Boundary terms in a cluster bound for the extended Hubbard model on a two-dimensional net with four-rings, 12-rings and six sites per cell at n = 1

Spin-½ electrons move on an infinite two-dimensional lattice with sites A, B, C, D, E and F in each cell. Each cell's bonds, with the far end's cell offset in brackets, are of four types:
  α: A–D, C–E
  β: B–D, B–E, D–F, E–F
  γ: A–C(1,0)
  δ: D–E(0,1)
Coordination numbers are 2 for A, B, C and F, and 4 for D and E.

  H = Σ_bonds [−t T_ij + V q_i q_j] + Σ_sites (U/2) q_i²,

with T_ij = Σ_σ (c†_iσ c_jσ + h.c.) and q_i = n_i − 1. Here t = 1, V = 1 and U = 4. There is n = 1 electron per site, and e is the ground-state energy per site.

Take the clusters I = A00 B00 D00 E01 and II = A00 B00 D00 C10, with sites numbered 1 to 4 in that order. Sites are named by position, so B10 is site B of cell (1,0). Which equalities between the means of equivalent operators raise their lower bound on e most, starting from equal weights?

Bounds are rounded outwards (lower ones down, upper ones up). Gaps and percentages come from the printed numbers.

Averaging a ground state over the lattice's symmetries keeps its energy and gives equivalent terms equal means. The equivalent sites are A ~ C, B ~ F and D ~ E. So if a cluster operator h has the same total coefficient, for each type of term, as one cell of H, then 6e = ⟨h⟩, which is at least the lowest level λ of h over all sectors of particle number and Sᶻ. Particle–hole symmetry makes a chemical potential unnecessary. A cluster's means refer to the lowest state of h, or to a mixture if there are several. Cluster I has the bonds α 13, β 23, δ 34. Cluster II has the bonds α 13, β 23, γ 14. Equal weights on all their symmetric copies give
  h on I = −(T_13 + T_34) − 2 T_23 + (4/3)(q_1² + q_3² + q_4²) + 2 q_2² + (q_1 q_3 + q_3 q_4) + 2 q_2 q_3,
  h on II = −(T_13 + T_14) − 2 T_23 + (4/3)(q_1² + q_3² + q_4²) + 2 q_2² + (q_1 q_3 + q_1 q_4) + 2 q_2 q_3,
and, adding the two λ, e ≥ −1.4917. The largest sector has 36 states. Some of the means that should agree are (uncertified)
  q_1² in I 0.076, q_1² in II 0.335, q_4² in II 0.316;
  q_2² in I 0.377, q_2² in II 0.418;
  q_3² in I 0.440, q_4² in I 0.076, q_3² in II 0.431;
  T_13 in I 0.617, T_13 in II 0.486;
  T_23 in I 1.753, T_23 in II 1.908;
  q_2 q_3 in I −0.337, q_2 q_3 in II −0.398.

Upper bounds come from trial states. Uncorrelated sites, filled at random so as to minimize just the on-site terms, have energy 0. A Hartree–Fock state in a doubled cell (local spins up to 0.40, hardly any net spin) gives e ≤ −0.6852. Separate strips holding 15/16 of the bonds, in matrix-product states of bond dimension 120, give e ≤ −0.7167. A gap is the distance from a lower bound to −0.7167, relative to the energy 0.7167 gained over the uncorrelated sites.

If operators O₁ and O₂ are equivalent in the lattice, a multiple of O₁ − O₂ may be added to h, and the best one forces ⟨O₁⟩ = ⟨O₂⟩. We write S_i for the spin at i, X_ij = Σ_σ (c†_iσ c_jσ + h.c.)(n_i,−σ − ½), Y_ij = Σ_σ (c†_iσ c_jσ + h.c.)(n_i,−σ − n_j,−σ)² and R_kij = c†_k↑ c†_k↓ (c_i↓ c_j↑ + c_j↓ c_i↑) + h.c. For the five types of operator whose means disagree most, among simple ones on up to three orbitals, imposing just the most violated relation gives
  q_1² T_23 in II − q_1² T_23 in I, with mean 0.556: e ≥ −1.4431;
  q_3² in I − q_4² in I, with mean 0.364: e ≥ −1.4215;
  q_1² in II − q_1² in I, with mean 0.259: e ≥ −1.4539;
  Y_23 in II − Y_23 in I, with mean 0.234: e ≥ −1.4826;
  T_23 in II − T_23 in I, with mean 0.155: e ≥ −1.4841.
Each step below makes such trials and keeps the best, reoptimizing all coefficients. An arrow is a translation, and ~ another symmetry.
step | O₁ | O₂ | their sites | ⟨O₁⟩, ⟨O₂⟩ before | both after | lower bound | its rise as a share of the starting gap
1 | q_3² in I | q_4² in I | D00 ~ E01 | 0.440, 0.076 | 0.387 | −1.4215 | 9.1%
2 | q_1² T_23 in II | q_1² T_23 in I | A00 B00 D00 → A00 B00 D00 | 0.620, 0.055 | 0.425 | −1.3730 | 6.3%
3 | Y_23 in II | Y_23 in I | B00 D00 → B00 D00 | 1.857, 1.485 | 1.714 | −1.3539 | 2.5%
4 | T_13 in II | T_13 in I | A00 D00 → A00 D00 | 0.680, 0.473 | 0.558 | −1.3475 | 0.8%
5 | S_2·S_3 in I | S_2·S_3 in II | B00 D00 → B00 D00 | −0.390, −0.470 | −0.409 | −1.3384 | 1.2%
6 | X_12 in I | X_12 in II | A00 B00 → A00 B00 | 0.129, 0.091 | 0.111 | −1.3377 | 0.1%
7 | q_1² in II | q_4² in II | A00 ~ C10 | 0.257, 0.227 | 0.250 | −1.3346 | 0.4%
8 | R_312 in II | R_312 in I | D00 A00 B00 → D00 A00 B00 | 0.264, 0.229 | 0.235 | −1.3338 | 0.1%
9 | q_3 T_12 in II | q_3 T_12 in I | D00 A00 B00 → D00 A00 B00 | −0.204, −0.218 | −0.213 | −1.3336 | 0.03%
10 | q_1² q_3² in I | q_1² q_3² in II | A00 D00 → A00 D00 | 0.113, 0.104 | 0.110 | −1.3332 | 0.1%

Steps 2, 3, 5, 6, 8, 9 and 10 bring in operators that h did not contain. Rounded to three decimals, the final certificate adds to h
  1.295(q_3² in I − q_4² in I) + 0.627(q_1² T_23 in II − q_1² T_23 in I) + 1.218(Y_23 in II − Y_23 in I) + 0.493(T_13 in II − T_13 in I) + 0.869(S_2·S_3 in I − S_2·S_3 in II) + 0.323(X_12 in I − X_12 in II) + 1.125(q_1² in II − q_4² in II) + 0.466(R_312 in II − R_312 in I) + 0.185(q_3 T_12 in II − q_3 T_12 in I) + 0.432(q_1² q_3² in I − q_1² q_3² in II).
With 0, 1, 2, … electrons the lowest levels are about 10.43, 1.49, −6.207, −6.207, −6.207, −6.207, −6.207, 1.49, 10.43 on I; 9.57, 4.12, −0.58, −1.792, −1.792, −1.792, −0.58, 4.12, 9.57 on II. The proved minima give e ≥ [−6.2071 − 1.7923]/6 ≥ −1.3333. A separate certificate, not shown, has less rounded coefficients, and its own minima over all particle numbers give −1.3332.

Optimizing the weights of H's terms imposes 9 relations and gives −1.3392. Whole families, with P_ij = c†_i↑ c†_i↓ c_j↓ c_j↑ + h.c. and S_ij = ½ c†_i σ c_j + h.c. (σ being the Pauli matrices), add to that:
family | more relations | lower bound | share of that gap closed
+ X_ij | 2 | −1.3331 | 1.0%
+ P_ij | 3 | −1.3340 | 0.8%
+ S_i·S_j | 3 | −1.3342 | 0.8%
+ q_k² S_i·S_j | 3 | −1.3343 | 0.8%
+ q_i q_j | 1 | −1.3367 | 0.4%
+ q_k² T_ij | 2 | −1.3376 | 0.3%
+ R_kij | 1 | −1.3382 | 0.2%
+ S_k·S_ij | 1 | −1.3387 | 0.1%
+ Y_ij | 2 | −1.3388 | 0.1%
+ the families on up to two orbitals together | 14 | −1.3324 | 1.1%
+ the families on up to three orbitals together | 22 | −1.3317 | 1.2%
The first eight families' largest mismatches at the optimized weights are X_12 in I 0.165 against X_12 in II 0.059; P_12 in II −0.004 against P_12 in I −0.022; S_1·S_3 in I −0.057 against S_1·S_3 in II −0.085; q_3² S_1·S_2 in I 0.001 against q_3² S_1·S_2 in II −0.016; q_1 q_2 in II 0.030 against q_1 q_2 in I 0.004; q_1² T_23 in II 0.413 against q_1² T_23 in I 0.384; R_312 in II 0.278 against R_312 in I 0.247; S_3·S_12 in II −0.161 against S_3·S_12 in I −0.192.
The families q_i² q_j² and q_k T_ij, with four relations in all, gain next to nothing alone and have no row. The last row took 0.8 s from a warm start, and the ten chosen relations reach 99.1% of its gain over their starting point.

The gap 0.6150 of the best bound splits among the terms of H by the difference of their uncertified means:
term | coefficient per site | mean in the bound | in the best trial state | part of the gap
q_i² on B and F | 2/3 | 0.389 | 0.178 | −0.141
q_i² on D and E | 2/3 | 0.404 | 0.290 | −0.076
T_ij on α bonds | −1/3 | 0.523 | 0.866 | −0.114
q_i q_j on α bonds | 1/3 | −0.059 | −0.090 | −0.010
T_ij on β bonds | −2/3 | 1.835 | 0.799 | 0.691
q_i q_j on β bonds | 2/3 | −0.351 | −0.074 | 0.185
T_ij on γ bonds | −1/6 | 1.606 | 1.220 | 0.064
q_i q_j on γ bonds | 1/6 | −0.210 | −0.139 | 0.012
Three smaller terms, not listed, make up 0.004.

Result: −1.3317 ≤ e ≤ −0.7167, a gap of 86%. The lower bound comes from adding the families on up to three orbitals together, by a separate certificate that is not shown. The best mean-field energy found, −0.6852, is too high by 0.0315 to 0.6465.